Closed-form bounds for a C₁₄H₁₄ non-Kekulé diradical with one hexagon in the Hubbard model

The molecule is C₁₄H₁₄, with the SMILES [CH2]C(=C)c1cccc(C([CH2])=C)c1C=C. Its 14 carbons, numbered in that order, have one π orbital each, and the 14 bonds are 1–2–3, 4–5–…–10, 12–13–14, 2–4, 4–12, 8–12 and 9–11. The Hamiltonian is H = −t Σ hᵢⱼ + U Σ nᵢ↑nᵢ↓, where hᵢⱼ = Σσ (c†ᵢσ cⱼσ + h.c.) hops along a bond. Here t = 1 and U = 2.4, so energies are in units of t.

We bracket E₀, the lowest energy of this finite lattice model with 14 π electrons, from the bond graph and its spectrum. Working figures are rounded, while bounds come from interval arithmetic.

Bounds are rounded outwards (lower ones down, upper ones up), and working figures to the nearest. Gaps and percentages come from the printed bounds, and a percentage after “at least” is rounded down.

The graph is bipartite, with the eight atoms 1, 3, 4, 6, 8, 10, 11 and 13 on one sublattice and six on the other, so by Lieb's theorem the ground state has spin 1. Its adjacency matrix A has two zero eigenvalues, and the others are ±x, where y = x² solves y⁶ − 14y⁵ + 72y⁴ − 172y³ + 196y² − 96y + 16 = 0. So x = 2.3761, 1.8478, 1.4142 (twice), 0.7654 and 0.5952. Dropping the repulsion gives E₀ ≥ −2Σx ≥ −16.826.

At half filling the repulsion equals 1.2Σ(nᵢ − 1)². Give each atom all of its repulsion and half of each hop. Its d neighbours act as one orbital with hopping √d/2, so that star's lowest energy is 0.6 − √(0.36 + d). With five of degree 1, four of degree 2 and five of degree 3, E₀ ≥ −5×0.5662 − 4×0.9363 − 5×1.2331 = −12.7417.

Langer and Mattis's bound splits H − 8.4 by spin, into two copies of Tσ + 0.6Σsᵢ(nᵢσ − ½), where Tσ is one spin's hopping and sᵢ = 2nᵢ,−σ − 1 = ±1 is conserved. With s the diagonal matrix of those signs, each is at least −½tr√(A² + 0.36 − 0.6(As + sA)). Changing sign on one sublattice reverses only the last term, so by concavity it can be dropped:
E₀ ≥ 8.4 − tr√(A² + 0.36) ≈ 8.4 − 2(2.4507 + 1.9428 + 2×1.5362 + 0.9725 + 0.8451) − 2×0.6 = −11.3670, and the certified bound is E₀ ≥ −11.368.

Counting closed walks avoids the eigenvalues. From tr A² = 28, Jensen's inequality gives E₀ ≥ 8.4 − 14√(2 + 0.36) ≥ −13.108. The graph has 14 bonds, 19 two-bond paths, 24 three-bond paths, five three-armed stars and one 6-cycle, so tr A⁴ = 2×14 + 4×19 = 104 and tr A⁶ = 2×14 + 12×19 + 6×24 + 12×5 + 12×1 = 472. The Gauss rule with these moments of y = x² has nodes at the roots of 14y² − 77y + 50, 0.7522 and 4.7478, with weights 9.6279 and 4.3721. It can only overestimate √(y + 0.36), whose fourth derivative is negative, so E₀ ≥ −11.635, which recovers 85% of the 1.740 that Jensen lost.

For upper bounds, let the two spins fill the negative levels of −A with opposite staggered potentials ±Δ. At Δ = 0.7, with ω = √(x² + Δ²), each eigenvalue ±x contributes −x²/ω to the hopping energy and Δ/ω to the total staggered moment.

x | eigenvalues | ω | x²/ω | Δ/ω
2.3761 | 2 | 2.4771 | 2.2792 | 0.2826
1.8478 | 2 | 1.9759 | 1.7280 | 0.3543
1.4142 | 4 | 1.5780 | 1.2674 | 0.4436
0.7654 | 2 | 1.0372 | 0.5648 | 0.6749
0.5952 | 2 | 0.9188 | 0.3856 | 0.7619
0.0000 | 2 | 0.7000 | 0.0000 | 1.0000

The hopping energy is −14.9848, and the moment per atom is m = 0.56584. Each atom's double occupancy is (1 − mᵢ²)/4, and uneven moments only lower the total, so this spin-density wave's repulsion is at most 8.4(1 − m²) ≈ 5.7105, and E₀ ≤ −9.274. A self-consistent unrestricted determinant reaches −9.462, with |n↑ − n↓| = 0.75 (1, 3, 10, 11), 0.62 (14), 0.45 (13), 0.39 (5, 7), 0.38 (2, 9), 0.36 (6) and 0.34 (4, 8, 12) on the atoms in brackets.

A product of singlets puts the six-electron ground state on the hexagon {4, 5, 6, 7, 8, 12} (at most −4.9928) and the two-electron one on 2–3, 9–11 and 13–14 (1.2 − √5.44 = −1.1324 each), and leaves one electron on each of atoms 1 and 10. The other five bonds average to zero, so E₀ ≤ −8.389.

With the unrestricted determinant, −11.368 ≤ E₀ ≤ −9.462, a gap of 20% of that state's binding energy from separate atoms. A matrix-product state of bond dimension 200 reaches −10.507, so at least 54% of that gap is on the upper side. The ground state is also a trial state at any other U′, with energy E₀ + (U′ − 2.4)D, where D = Σ⟨nᵢ↑nᵢ↓⟩. Langer and Mattis's bound is −15.409 at U′ = 0.5 and −8.082 at U′ = 5, so (−8.082 + 10.507)/2.6 ≤ D ≤ (−10.507 + 15.409)/1.9. The mean double occupancy D/14 therefore lies between 0.066 and 0.185.